Quantum Max Cut on a graph with 9 vertices and 15 edges

On 9 qubits, hᵢⱼ = (1 − SWAPᵢⱼ)/2 projects on a singlet. Bound the top eigenvalue λ of Σ hᵢⱼ over the 15 edges 1–2, 1–6, 2–3, 2–8, 3–4, 3–7, 3–9, 4–5, 4–8, 5–6, 6–7, 6–9, 7–8, 7–9, 8–9.

Bounds are rounded outwards (lower ones down, upper ones up). Percentages come from the printed bounds, and the share of λ that the matching achieves is rounded down.

Any state's score bounds λ from below. A maximum cut, {1,3,5,8,9} | {2,4,6,7}, misses 3–9, 6–7, 8–9, and scores 12/2 as a product state. Singlets on the matching 2–8, 3–9, 4–5, 6–7 leave 1/4 on the other edges, and score 4 + 11/4 = 6.75.

From above, a star of d edges has Σh ≤ (d+1)/2, so the positive parts of 2⟨h⟩ − 1 form a fractional matching. Its dual, yᵢ + yⱼ ≥ 1 with y = 1/2 on every vertex, gives λ ≤ (15 + 4.5)/2 = 9.75.

Squares of Hermitian operators are nonnegative, and expand by h² = h and {hᵢⱼ, hᵢₖ} = (hᵢⱼ + hᵢₖ − hⱼₖ)/2. Images are under the 8 symmetries generated by (1 5)(2 4), (7 9) and (3 8).
  (3 − 2(h₁₂ + h₁₆))² = 9 − 6(h₁₂ + h₁₆) − 2h₂₆, weight 15, 2 images
  (5 − 3h₁₂ − 2(h₂₃ + h₂₈))² = 25 − 15h₁₂ − 11(h₂₃ + h₂₈) − 3(h₁₃ + h₁₈) − 2h₃₈, weight 13, 2 images
  (6 − 2(h₂₃ + h₃₄) − 3(h₃₇ + h₃₉))² = 36 − 12(h₂₃ + h₃₄) − 16.5(h₃₇ + h₃₉) − 2h₂₄ − 3(h₂₇ + h₂₉ + h₄₇ + h₄₉) − 4.5h₇₉, weight 12, 2 images
  (5 − 2(h₁₆ + h₅₆ + h₆₇ + h₆₉))² = 25 − 10(h₁₆ + h₅₆ + h₆₇ + h₆₉) − 2(h₁₅ + h₁₇ + h₁₉ + h₅₇ + h₅₉ + h₇₉), weight 20
  (6 − 3(h₃₇ + h₆₇ + h₇₈) − 4h₇₉)² = 36 − 12(h₃₇ + h₆₇ + h₇₈) − 14h₇₉ − 4.5(h₃₆ + h₃₈ + h₆₈) − 6(h₃₉ + h₆₉ + h₈₉), weight 5, 2 images
The weighted sum is ≥ 0, with constant 2×15×9 + 2×13×25 + 2×12×36 + 20×25 + 2×5×36 = 2644. Dropping non-edges, each coefficient of −h should reach 288:
  1–2, 4–5: 15×6 + 13×15 = 285, short by 3 each
  1–6, 5–6: 15×6 + 20×10 = 290
  2–3, 2–8, 3–4, 4–8: 13×11 + 12×12 = 287, short by 1 each
  3–7, 3–9, 7–8, 8–9: 12×16.5 + 5×12 + 5×6 = 288
  6–7, 6–9: 20×10 + 5×12 + 5×6 = 290
  7–9: 2×12×4.5 + 20×2 + 2×5×14 = 288
Since h ≤ 1, λ ≤ (2644 + 10)/288 < 9.2153.

Diagonalization certifies 8.19209 ≤ λ ≤ 8.19210. Measured from the lower end, the stars are 19% off and these squares 12%. At level k of a hierarchy, a semidefinite program finds the best sum of squares of degree-k polynomials in Paulis or swaps:
  Pauli level 1 (15 moments): λ ≤ 11.7275, 43% off
  swap level 1 (110 moments): λ ≤ 8.4636, 3.3% off
  Pauli level 2 (110 moments): λ ≤ 8.3035, 1.4% off
  swap level 1 plus products of two edges (267 moments, 0.3 s): λ ≤ 8.19210, <0.001% off

Uncertified ⟨h⟩ at swap level 1 (in brackets, the top eigenstate), for one edge of each symmetry class: 0.74 (0.63) on 1–2, 0.54 (0.54) on 1–6, 0.55 (0.59) on 2–3, 0.60 (0.59) on 3–7, 0.55 (0.56) on 6–7, 0.16 (0.00) on 7–9. The relaxation puts 12.222 on the 36 pairs within {1…9}, where a total spin ≥ 1/2 allows (9 − 1)(9 + 3)/8 = 12. That constraint alone gives 8.4177, closing 17% of the gap.

Total spin 9/2 scores 0. For each lower total spin S, the top eigenvalue, and its bound from swap level 1 with ⟨hS²⟩ = S(S+1)⟨h⟩ imposed:
  S = 7/2, irrep [8,1], dimension 9 − 1 = 8: x/2 ≈ 3.281, where x² − 9x + 16 = 0; bound 3.281
  S = 5/2, irrep [7,2], dimension 36 − 9 = 27: 5.752; bound 5.847
  S = 3/2, irrep [6,3], dimension 84 − 36 = 48: 7.610; bound 7.682
  S = 1/2, irrep [5,4], dimension 126 − 84 = 42: 8.192; bound 8.355
Only S = 1/2 has a bound reaching λ.

By the printed squares alone, the matching achieves 6.75/9.2153 ≥ 73.2% of λ. With an integral matching the star formula would read (15 + 4)/2 = 9.5, and the squares prove that too.